Two strictly correlated electrons in a nanocrystal of 13 cubes

In continuous space, the density ρ is constant on unit cubes, listed with their lowest corners: A (2,0,0) 0.1, B (1,1,0) 0.1, C (2,1,0) 0.1, D (1,2,0) 0.1, E (2,2,0) 0.1, F (2,3,0) 0.1, G (1,1,1) 0.2, H (2,1,1) 0.1, J (0,2,1) 0.2, K (1,2,1) 0.2, L (2,2,1) 0.1, M (1,1,2) 0.3, P (1,2,2) 0.3. Pairs at distance d repel with w = 1/d. V is the least mean repulsion of any plan, a joint distribution of the 2 positions with density ρ.

Bounds on V are rounded outwards (lower ones down, upper ones up). Gaps come from the printed numbers.

With ∫rρ = (3.4, 4.1, 3) and ∫r²ρ = 22.00, the mean d² of a pair is at most 2(22.00 − 37.37/2) = 6.63, which would need a fixed centre of mass. As w is falling and convex in d², V ≥ 0.388.

A plan on cell centres becomes a continuous one, with the same distances, when all particles slide together across their cells. This one gives V ≤ 0.489:
probability | cells | d² | repulsion, rounded
0.1 | AK | 6 | 0.408
0.1 | BP | 5 | 0.447
0.1 | CP | 6 | 0.408
0.1 | DM | 5 | 0.447
0.1 | EM | 6 | 0.408
0.1 | FG | 6 | 0.408
0.1 | GP | 2 | 0.707
0.1 | HJ | 5 | 0.447
0.1 | JL | 4 | 0.500
0.1 | KM | 2 | 0.707

For a lower bound, take any plan and round each coordinate up or down at random, independently and without bias, to a mesh of spacing h. That adds a variance of h²/6 on average, so if w″ ≤ κ the repulsion rises by at most κh²/6 for each pair and axis, or κh²/2 in all. Lowering 1/d to (3c² − d²)/(2c³) for d < c makes κ = 2/c³. Whatever the plan, each cell's weight goes equally to its corners, giving node occupations m. So for any potential u on the nodes, the rounded plan costs at least the mesh bound, Σmu + min(repulsion − Σu), minimized over all their configurations. For h = 1 and c = 2.6, with an optimal u rounded:
y = 0, z = 0, x = 2, 3: m = 0.0125, 0.0125; u = 0.011, 0
y = 1, z = 0, x = 1, 2, 3: m = 0.0125, 0.0375, 0.025; u = 0.067, 0.087, 0.045
y = 2, z = 0, x = 1, 2, 3: m = 0.025, 0.05, 0.025; u = 0.098, 0.113, 0.065
y = 3, z = 0, x = 1, 2, 3: m = 0.0125, 0.0375, 0.025; u = 0.083, 0.098, 0.045
y = 4, z = 0, x = 2, 3: m = 0.0125, 0.0125; u = 0.033, 0
y = 0, z = 1, x = 2, 3: m = 0.0125, 0.0125; u = 0.05, 0.025
y = 1, z = 1, x = 1, 2, 3: m = 0.0375, 0.075, 0.0375; u = 0.14, 0.164, 0.091
y = 2, z = 1, x = 0, 1, 2, 3: m = 0.025, 0.1, 0.125, 0.05; u = 0.104, 0.203, 0.231, 0.132
y = 3, z = 1, x = 0, 1, 2, 3: m = 0.025, 0.0625, 0.075, 0.0375; u = 0.089, 0.162, 0.182, 0.109
y = 4, z = 1, x = 2, 3: m = 0.0125, 0.0125; u = 0.072, 0.043
y = 1, z = 2, x = 1, 2, 3: m = 0.0625, 0.075, 0.0125; u = 0.133, 0.154, 0.081
y = 2, z = 2, x = 0, 1, 2, 3: m = 0.025, 0.15, 0.15, 0.025; u = 0.094, 0.198, 0.227, 0.122
y = 3, z = 2, x = 0, 1, 2, 3: m = 0.025, 0.0875, 0.075, 0.0125; u = 0.079, 0.152, 0.175, 0.103
y = 1, z = 3, x = 1, 2: m = 0.0375, 0.0375; u = 0.06, 0.081
y = 2, z = 3, x = 1, 2: m = 0.075, 0.075; u = 0.113, 0.127
y = 3, z = 3, x = 1, 2: m = 0.0375, 0.0375; u = 0.079, 0.099
Rounded down, Σmu is 0.2828 and the minimum is 0.0900, with particles at (1, 2, 1) and (2, 2, 2).

Finer meshes, with upper bounds from sliding plans across cells of side h (the best of which stands for V in gap/V), give
h | nodes | c | mesh bound | κh²/2, rounded up | V ≥ | V ≤ | gap/V | time
1 | 45 | 2.6 | 0.372 | 0.057 | 0.315 | 0.489 | 41% | 0.01 s
1/2 | 209 | 2.3 | 0.406 | 0.021 | 0.385 | 0.438 | 12% | 0.07 s
1/3 | 571 | 2.2 | 0.4144 | 0.0105 | 0.4039 | 0.4297 | 6.0% | 0.3 s
1/4 | 1209 | 2.2 | 0.4166 | 0.0059 | 0.4107 | 0.4268 | 3.8% | 2 s

Averages over the finest plan (uncertified):
one electron in | its partner's position | distance
A, around (2.5, 0.5, 0.5) | (1.5, 2.5, 1.8) | 2.6
B, around (1.5, 1.5, 0.5) | (1.7, 2.4, 2.5) | 2.4
C, around (2.5, 1.5, 0.5) | (1.2, 2.4, 2.3) | 2.5
D, around (1.5, 2.5, 0.5) | (1.7, 1.7, 2.6) | 2.4
E, around (2.5, 2.5, 0.5) | (1.2, 1.8, 2.4) | 2.5
F, around (2.5, 3.5, 0.5) | (1.5, 1.6, 1.8) | 2.6
G, around (1.5, 1.5, 1.5) | (1.9, 3.1, 1.5) | 2.3
H, around (2.5, 1.5, 1.5) | (0.6, 2.6, 1.6) | 2.3
J, around (0.5, 2.5, 1.5) | (2.4, 1.8, 1.6) | 2.3
K, around (1.5, 2.5, 1.5) | (2.1, 0.9, 1.5) | 2.3
L, around (2.5, 2.5, 1.5) | (0.7, 1.8, 1.7) | 2.2
M, around (1.5, 1.5, 2.5) | (1.8, 2.6, 0.8) | 2.3
P, around (1.5, 2.5, 2.5) | (1.9, 1.5, 0.6) | 2.4